Lower bounds from smaller clusters, for charges (+3, −2, +3, −2) of masses (3, 3, 1, 1)

Four point charges move in continuous three-dimensional space, with H = Σ pᵢ²/2mᵢ + Σᵢ<ⱼ qᵢqⱼ/rᵢⱼ and ħ = 1. Particles 1 to 4 have charges +3, −2, +3, −2 and masses 3, 3, 1, 1. E is the bottom of the spectrum, at zero total momentum. Labels such as 12 name groups of particles. Bound E by splitting H.

Bounds are rounded outwards (lower ones down, upper ones up). Gaps, and percentages of them, come from the printed numbers.

If H is split into pieces, E is at least the sum of their ground energies. An attraction −g/r with kinetic energy νk²/2, where the momentum k is conjugate to the separation, has the ground energy −g²/(2ν). An isolated pair has ν = 1/mᵢ + 1/mⱼ:
attracting pairs | g | ν | energy alone
12 | 6 | 2/3 | −27
14 | 6 | 4/3 | −13.5
23 | 6 | 4/3 | −13.5
34 | 6 | 2 | −9

Drop the repulsions (13, 24) and divide each particle's kinetic energy equally among its attractions. Rounded down, the pairs get ν₁₂ = 1/3; ν₁₄ = ν₂₃ = 2/3; ν₃₄ = 1, so E ≥ −½[36/(1/3) + 2 × 36/(2/3) + 36/1] = −126.00. Better, particle 1 gives all to 12; 2 gives all to 12; 3 gives 0.67 to 23 and 0.33 to 34; 4 gives 0.67 to 14 and 0.33 to 34. Then ν₁₂ = 2/3; ν₁₄ = ν₂₃ = 0.67; ν₃₄ = 0.66, and E ≥ −½[36/(2/3) + 2 × 36/0.67 + 36/0.66] ≥ −108.01.

At zero total momentum p₁ can be eliminated, and any combination Σcₙpₙ with cⱼ − cᵢ = 1 (and c₁ = 0) is conjugate to the separation of i and j. A semidefinite program picks
k₁₂ = p₂ + 0.61p₃ + 0.39p₄, ν₁₂ = 0.612
k₁₄ = 0.16p₂ + 0.34p₃ + p₄, ν₁₄ = 0.957
k₂₃ = −0.16p₂ + 0.84p₃ + 0.18p₄, ν₂₃ = 0.957
k₃₄ = −0.06p₂ − 0.53p₃ + 0.47p₄, ν₃₄ = 1.136
To three decimals, Σνk² is 0.665p₂² + 1.333p₃² + 1.332p₄² + 0.666p₂·p₃ + 0.664p₂·p₄ + 0.665p₃·p₄, and twice the kinetic energy is 0.667p₂² + 1.333p₃² + 1.333p₄² + 0.667p₂·p₃ + 0.667p₂·p₄ + 0.667p₃·p₄. Unrounded, the latter minus the former is positive semidefinite. So E ≥ −½[36/0.612 + 2 × 36/0.957 + 36/1.136] ≥ −82.88.

A triple can also keep part of a repulsion. Each takes a positive part of the kinetic form, which fixes its three ν (rounded here, with their shares of the isolated values; the rest of each is spent in triples that lack that pair). Its energy is at least inf (hφ)/φ for its Hamiltonian h and any φ > 0 (Barta). Here log φ is a polynomial of 255 terms in compactified distances, and Bernstein expansions verify the infimum. With optimized shares:
124: potential −2.22/r₁₂ − 3.06/r₁₄ + 3.2/r₂₄, with ν₁₂ = 0.2523 (38%), ν₁₄ = 0.4793 (36%), ν₂₄ = 0.0618 (4.6%). Its pair 12 alone would have −9.767, and the triple is above −9.873.
123: potential −3.78/r₁₂ − 5.28/r₂₃ + 5.31/r₁₃, with ν₁₂ = 0.4132 (62%), ν₂₃ = 0.8061 (60%), ν₁₃ = 0.2802 (21%). Its pair 12 alone would have −17.29, and the triple is above −17.458.
234: potential −0.72/r₂₃ − 1.14/r₃₄ + 0.8/r₂₄, with ν₂₃ = 0.2832 (21%), ν₃₄ = 0.3799 (19%), ν₂₄ = 0.0109 (0.82%). Its pair 34 alone would have −1.710, and the triple is above −1.728.
134: potential −2.94/r₁₄ − 4.86/r₃₄ + 3.69/r₁₃, with ν₁₄ = 0.7787 (58%), ν₃₄ = 1.5331 (77%), ν₁₃ = 0.1988 (15%). Its pair 34 alone would have −7.703, and the triple is above −7.755.
So E ≥ −9.873 − 17.458 − 1.728 − 7.755 ≥ −36.82.

From above, the separately calculated fragments 12 + 34 give E ≤ −36.00, which 200 correlated Gaussians don't improve. Relative to that energy:
pieces | E ≥ | gap | seconds
pairs, equal shares | −126.00 | 250% | –
pairs, tuned shares | −108.01 | 200% | –
pairs, mixed momenta | −82.88 | 130% | 0.05
triples | −36.82 | 2.3% | 85
Thus −36.82 ≤ E ≤ −36.00, from the row for triples. Triples close 98% of the gap that pairs leave.

The rest is uncertified. The triples' own trial energies add up to −36.49, so up to about 40% of their gap comes from bounding them, and the rest from the splitting. With the repulsions dropped, the best triples would give about −80.9. The last column is the loss, relative to |E|, of the best splitting without that triple and its copies.
triple | loss without it
124 | 20%
123 | 35%
234 | 2.1%
134 | 22%